Certified bond orders and spin correlations of an acyclic C₁₀H₁₂ hydrocarbon in the Pariser–Parr–Pople model

The molecule is C₁₀H₁₂, with the SMILES C=CC(=C)C=CC(=C)C=C. Its 10 carbons, numbered in that order, have one π orbital each, and the nine bonds are 1–2–3–4, 5–6–7–8, 9–10, 3–5 and 7–9. The Hamiltonian is H = −Σ tᵢⱼhᵢⱼ + U Σ nᵢ↑nᵢ↓ + Σ Vᵢⱼ(nᵢ − 1)(nⱼ − 1), where hᵢⱼ = Σσ (c†ᵢσ cⱼσ + h.c.) hops along a bond. The hopping tᵢⱼ is 2.2 eV on 2–3, 3–5, 6–7 and 7–9, and 2.6 eV on the other bonds, with U = 11.26 eV. The geometry is idealized as flat, with bonds of 1.4 Å and 120° angles; 1–2–3–5, 2–3–5–6, 3–5–6–7, 5–6–7–9 and 6–7–9–10 are trans. The last sum has each pair of atoms once. At r Å apart, Vᵢⱼ is Ohno's form U/√(1 + (Ur/14.4)²) rounded to 0.01 eV, which at the shortest distances gives 7.59 eV at 1.40 Å, 5.25 eV at 2.425 Å and 4.68 eV at 2.80 Å.

Consider the lowest state of this finite lattice model with 10 π electrons and total spin S = Sᶻ = 0, or the equal mixture if there are several. We bound its expectation values of 11 local operators X, such as h₁₂, n₄↑n₄↓ and S₁·S₂. A bond's order is ⟨hᵢⱼ⟩/2.

Bounds are rounded outwards (lower ones down, upper ones up, after a tiny safety margin that can shift even round values). Ratios and percentages come from the printed numbers.

The Hückel levels are ±4.885, ±4.196, ±2.600, ±1.877 and ±1.188 eV, so 10 free electrons close a shell below a gap of 2.376 eV. Atom by atom, the frontier orbitals are (0.24, 0.11, −0.23, −0.50, 0.36, 0.36, −0.23, −0.50, 0.11, 0.24) at −1.188 eV and (0.24, −0.11, −0.23, 0.50, −0.36, 0.36, 0.23, −0.50, 0.11, −0.24) at 1.188 eV. A Lanczos vector of spin 0 over 63,504 determinants shows that the lowest singlet has ⟨H⟩ ≤ −21.1976 eV, against −19.6248 eV for the best determinant found, a correlation energy of 1.5728 eV. So that singlet's ⟨X⟩ lies between the least and greatest values over all moments that obey its ceiling on ⟨H⟩, make ⟨A†B⟩ a positive semidefinite matrix, and have ⟨A†Z⟩ = 0 for Z = Σnᵢ − 10 and the total Sᶻ and S⁺. They are also invariant under spin rotations, particle–hole conjugation and the symmetry (1↔10, 2↔9, 3↔7, 4↔8, 5↔6). A and B run over 1, cᵢσ, nᵢ, nᵢ↑nᵢ↓, cᵢ↑cᵢ↓ and the spins Sᵢ and the families below, together with adjoints, spin-rotated images and i ↔ j.

level | added | moments | ⟨H⟩ ≥ | room under the ceiling | room/correlation energy | seconds for all X
1 | nᵢ↓cᵢ↑ on the 10 atoms | 155 | −24.2663 | 3.0687 | 195% | 2.2
2 | c†c and cc on all 45 pairs (the D, Q and G conditions); Sᶻᵢcⱼ↑ + S⁻ᵢcⱼ↓ on the 9 bonds | 931 | −21.3074 | 0.1098 | 7.0% | 67
3 | nᵢcⱼ↑ on the 9 bonds; c†ⱼ↓cᵢ↑cᵢ↓ on the 9 bonds; Sᶻᵢcₖ↑ + S⁻ᵢcₖ↓ on the 10 pairs i, k two bonds apart | 1499 | −21.2658 | 0.0682 | 4.3% | 140
4 | stationarity conditions, ⟨[H, A†B]⟩ = 0, true of any eigenstate, for A and B of the form cᵢ↑ or nᵢ↓cᵢ↑ | 1534 | −21.2656 | 0.0680 | 4.3% | 150

Each end of each interval on ⟨X⟩ has its own verified certificate.

X | free electrons | level 1 | level 2 | level 3 | level 4 | symmetry-averaged trial state
h₁₂ | 1.860 | [0.75, 2.01] | [1.65, 1.88] | [1.687, 1.864] | [1.700, 1.853] | 1.792
h₂₃ | 0.721 | [−0.26, 1.60] | [0.44, 0.80] | [0.475, 0.759] | [0.548, 0.685] | 0.606
h₃₄ | 1.695 | [0.51, 2.00] | [1.51, 1.79] | [1.550, 1.763] | [1.572, 1.742] | 1.685
h₃₅ | 0.768 | [−0.25, 1.72] | [0.46, 0.86] | [0.503, 0.809] | [0.576, 0.740] | 0.632
h₅₆ | 1.710 | [−0.08, 2.01] | [1.46, 1.83] | [1.519, 1.801] | [1.547, 1.770] | 1.693
h₁₂ − h₂₃ | 1.139 | [−0.63, 2.20] | [0.89, 1.41] | [0.956, 1.366] | [1.040, 1.280] | 1.186
n₃↑n₃↓ | 0.250 | [0.06, 0.42] | [0.158, 0.224] | [0.168, 0.219] | [0.170, 0.217] | 0.195
n₄↑n₄↓ | 0.250 | [0.01, 0.41] | [0.126, 0.199] | [0.134, 0.192] | [0.135, 0.192] | 0.165
S₁·S₂ | −0.325 | [−0.70, 0.70] | [−0.504, −0.396] | [−0.492, −0.405] | [−0.488, −0.408] | −0.450
S₂·S₃ | −0.049 | [−0.62, 0.62] | [−0.125, −0.009] | [−0.107, −0.019] | [−0.104, −0.020] | −0.058
S₄·S₅ | 0.000 | [−0.69, 0.69] | [−0.018, 0.086] | [−0.006, 0.076] | [−0.006, 0.076] | 0.035

Level 2 proves that bond 1–2 has a higher order than 2–3, that the interaction lowers ⟨n₄↑n₄↓⟩, that the interaction lowers ⟨S₁·S₂⟩ and that the interaction lowers ⟨n₃↑n₃↓⟩. No level proves that the spins on atoms 4 and 5 are ferromagnetically correlated, as in the trial state. Subtracting level 4's intervals of h₁₂ and h₂₃ would give [1.015, 1.305], 1.21 times as wide as bounding the difference itself. Stationarity narrows the intervals by 0% for S₄·S₅ up to 52% for h₂₃.

A worse trial state raises the ceiling. At level 3 the interval for h₂₃ then grows like this:

ceiling raised by | room | interval | width/√room
0 | 0.0682 | [0.475, 0.759] | 1.1
0.07 | 0.1382 | [0.416, 0.819] | 1.1
0.2 | 0.2682 | [0.338, 0.898] | 1.1
1 | 1.0682 | [0.065, 1.175] | 1.1

From the first row to the third, the width goes as the room to the power 0.50, near the ½ expected if the least energy at fixed ⟨X⟩ is quadratic in ⟨X⟩.